Hydrogen in a hard sphere with an electric field and a magnetic field

In atomic units and without spin, H = ½(p + A)² − 1/r + 0.4z, with A = 0.45(−y, x, 0), in the continuum ball r < 4, with ψ = 0 at its wall. Enclose E, the lowest level with L_z = −2. Levels are counted within that sector.

Bounds are rounded outwards (lower ones and floors down, upper ones up). Gaps come from the printed numbers.

Split off U = 0.4z + 0.10125(x² + y²), which is at least −1.6 in the ball. The rest, including 0.45L_z, separates, and local energies bound its first levels:
level | orbital | at least | with U = −1.6
1 | 3d | −0.2787 | −1.8787
2 | 4f | 0.2430 | −1.3570
3 | 5g | 0.8299 | −0.7701
4 | 4d | 1.1684 | −0.4316
5 | 6h | 1.4869 | −0.1131
6 | 5f | 2.0223 | 0.4223
7 | 7i | 2.2156 | 0.6156
8 | 6g | 2.9435 | 1.3435

Try f = r²(4 − r)Y(2, −2), where Y(ℓ, m) are normalized spherical harmonics with Condon–Shortley signs.
  zY(2, −2) = r[(√7/7)Y(3, −2)], and ⟨r⟩ = 14/5.
  (x² + y²)Y(2, −2) = r²[(6/7)Y(2, −2) − (2√3/21)Y(4, −2)], and ⟨r²⟩ = 448/55.
With ⟨½p²⟩ = 9/8 and ⟨1/r⟩ = 3/8, E ≤ 1.125 − 0.375 − 0.9 + 0.70691 ≤ 0.5570, and the variance is 1.122. Temple's bound E ≥ ⟨H⟩ − variance/(ρ − ⟨H⟩) needs a floor ρ under level 2 but above ⟨H⟩, and −1.3570 is too low.

To raise it, replace U by sU − 1.6(1 − s), so that every level rises with s. A floor ρ for one level then stays valid at larger s. There, each negative root of (H − ρ)v = μ(H − ρ)²v in a basis gives a floor ρ + 1/μ for one of the levels below (Lehmann). With 105 polynomials, and each s chosen beforehand from their Ritz values:
s | floor used | new floors, from level 1 | seconds, given the matrices
0.3 | 1.3435 for level 8 | −1.2588, −0.7385, −0.1482, 0.1940, 0.5134, 1.0264, 1.2465 | 0.008
0.4 | 1.2465 for level 7 | −1.0672, −0.5386, 0.0561, 0.3981, 0.7207, 1.2255 | 0.006
0.6 | 1.2255 for level 6 | −0.7060, −0.1485, 0.4605, 0.7988, 1.1331 | 0.006
0.75 | 1.1331 for level 5 | −0.4533, 0.1352, 0.7597, 1.0922 | 0.005
0.9 | 1.0922 for level 4 | −0.2148, 0.4110, 1.0547 | 0.005
1 | 1.0547 for level 3 | −0.0630, 0.5903 | 0.005
With ρ = 0.5903 as the floor for level 2, the single function f gives E ≥ 0.55691 − 1.122/0.03339 ≥ −34. Three orthogonal functions, each normalized, do better:
function | row of H | row of H² | coefficient
r²(4 − r)Y(2, −2) | 0.557, 0.753, 0.431 | 1.4319, 3.8460, 0.7622 | 10
r²(4 − r)(r − 14/5)Y(2, −2) | 0.753, 2.280, 0.156 | 3.8460, 13.5983, 1.2016 | −3
r³(4 − r)Y(3, −2) | 0.431, 0.156, 1.098 | 0.7622, 1.2016, 3.6297 | −1
That mixture has ⟨H⟩ ≈ 24.454/110 ≈ 0.222, ⟨H²⟩ ≈ 30.41/110 ≈ 0.2765 and variance 0.227, so −0.40 ≤ E ≤ 0.23.

Lehmann's lower bound is Temple's for the best mixture. Here it and Ritz's upper bound use polynomials in r, x, y and z that vanish at the wall, and Δ ≈ 0.653 is the distance to level 2.
degree | functions | Lehmann from 0.5903 | Ritz | gap/Δ | seconds, given the matrices
3 | 1 | −34 | 1 | 54 | 0.003
4 | 3 | −0.38 | 0.15 | 0.81 | 0.004
5 | 6 | −0.10 | 0.01 | 0.17 | 0.004
6 | 10 | −0.071 | −0.045 | 0.040 | 0.004
7 | 15 | −0.0638 | −0.0593 | 0.0069 | 0.003
9 | 28 | −0.062948 | −0.062862 | 1.3e-4 | 0.004
11 | 45 | −0.0629366 | −0.0629330 | 5.5e-6 | 0.005
13 | 66 | −0.062933800 | −0.062933700 | 1.5e-7 | 0.006
The first floor, −1.3570, is below E itself.

The best function has ⟨z⟩ ≈ −1.36 (f has 0) and ⟨x² + y²⟩ ≈ 4.31 (f has 6.98), and its largest weights are 0.5588 on Y(2, −2), 0.3186 on Y(3, −2), 0.0994 on Y(4, −2), 0.0200 on Y(5, −2) and 0.0029 on Y(6, −2) (uncertified).

Scaling the applied fields:
factor | steps in s | level 2's floor before | after | lower | upper
0.1 | 1 | 0.8930 | 1.0569 | 0.534196 | 0.534197
0.3 | 1 | 0.3930 | 0.9074 | 0.376286 | 0.376287
0.7 | 4 | −0.6070 | 0.6931 | 0.111923 | 0.111924
1 | 6 | −1.3570 | 0.5903 | −0.062934 | −0.062933
1.3 | 8 | −2.1070 | 0.5139 | −0.234377 | −0.234376